Ground state of 14 particles with the Yukawa repulsion exp(−2r)/r on a spherical cap

14 identical classical particles lie on the part z ≥ −1/2 of the sphere ρ² + z² = 1 (ρ is the distance from the z axis). Each of the 91 pairs adds v = exp(−2r)/r, with r the straight-line distance. Enclose the lowest energy E₀ over all configurations.

Bounds, including the cost of any other n, are rounded outwards (lower ones down, upper ones up). Gaps come from the printed bounds.

The tangent in r² at r = 1.47 gives v ≥ 0.10681 − 0.032787r² (rounded outwards). All points lie in a ball of squared radius 1, so Σ_pairs r² ≤ 196, and E₀ ≥ 3.29. A regular 14-gon at ρ = 1 has the distances 0.445, 0.868, 1.247, 1.564, 1.802, 1.95, 2. Unrounded, they give v = 0.923, 0.203, 0.0662, 0.0280, 0.0151, 0.0104, 0.00916, so E₀ ≤ 17.6.

The best of 600 numerical descents (point group C2v), with its particles grouped by place on the meridian, and with distances and energies from the unrounded positions:
particles | ρ | z | azimuths φ (°) | nearest r | Σv within
2 | 0.415 | 0.91 | 61 241 | 0.83 | 0.2290
2 | 0.886 | 0.463 | 151 331 | 0.918 | 0.0163
4 | 0.959 | 0.284 | 30 93 210 273 | 0.898 | 0.3323
6 | 0.866 | −0.5 | 0 61 123 180 241 303 | 0.83 to 0.88 | 1.4850
Pairs between rows add 0.4325 (1 with 2), 0.8825 (1 with 3), 0.2548 (1 with 4), 0.7918 (2 with 3), 0.6102 (2 with 4), 1.7060 (3 with 4). The total, verified and rounded up, gives E₀ ≤ 6.7404.

Let K(x, x′) = Σ_m K_m(s, s′) cos m(φ − φ′), s being the place on the meridian. If each K_m is a positive semidefinite form in a few functions of s, then Σ_ij K, with i = j included, is a sum of squares. Subtracting it and sharing the one-body terms among the pairs gives E₀ ≥ 91 min [v − 2K(x, x′) + W(x) + W(x′)] with W = −K(x, x)/13. With functions adapted to the trial configuration above, a semidefinite program picks K at sampled positions, and the minimum is then bounded rigorously on small cells that cover all positions. Its dual, the relaxed optimum, is a pair distribution that no configuration need have. The table gives its (uncertified) particle count and mean z in zones cut midway between the rows above. Gaps are relative to 14a|v′(a)| = 7.46, with a = 0.885 the median nearest distance.
functions for m = 0, 1, … | relaxed optimum | lower bound | gap | seconds
3 2 1 | 2.27 at 0.85, 1.75 at 0.63, 1.43 at 0.26, 8.55 at −0.42 | 4.66 | 28% | 7.4
5 3 2 1 | 0.97 at 0.87, 4.67 at 0.58, 0.94 at 0.28, 7.42 at −0.48 | 5.943 | 11% | 6.6
6 4 4 3 2 2 | 1.7 at 0.91, 2.08 at 0.59, 4.12 at 0.26, 6.1 at −0.49 | 6.6912 | 0.66% | 8.6
8 6 6 5 4 4 3 2 1 | 2.02 at 0.91, 1.75 at 0.47, 4.29 at 0.28, 5.94 at −0.5 | 6.7332 | 0.097% | 9.3
10 9 8 8 7 6 6 5 4 3 2 2 | 2.01 at 0.91, 2 at 0.47, 4.02 at 0.28, 5.97 at −0.5 | 6.7355 | 0.066% | 14

A harmonic costs nothing on a thin ring where its own sum vanishes. On the trial's largest row, the unrounded angles give Σ_ij cos m(φ − φ′) = 0, 0.03, 0, 0.13, 0, 35.46, 0, 0.42, 0, 0.85, 0 for m = 1 to 11. Of the best kernel's gap of 0.0049 (with shares from unrounded values), 8% is the trial's Σ_ij K, led by m = 4 (4%). Passing from sampled positions to whole cells loses 62%, and the rest is pairs above the minimum.

The number n of particles with z > cos(13π/24) ≈ −0.131 is 8 in the trial and 8.03 in the best kernel's relaxed optimum. Once n is fixed, pairs with two, one or no particles there can have separate minima. For n = 8 a new kernel gives 28 × 0.0712251 + 48 × 0.0748285 + 15 × 0.0767069 ≥ 6.7366. One more kernel is made for n = 0 to 7 together and one for n = 9 to 14 together (38 s in all), and each n takes the best bound from any kernel, the earlier ones included:
n | E, at least
0 to 5 | 7.0114
6 | 6.9213
7 | 6.8222
8 | 6.7366
9 | 6.8050
10 | 6.9096
11 to 14 | 6.9994
Every ground state thus has n = 8, and any other n costs at least 0.064 more. In all, 6.7366 ≤ E₀ ≤ 6.7404, a gap of 0.051% against the tangent's 46%.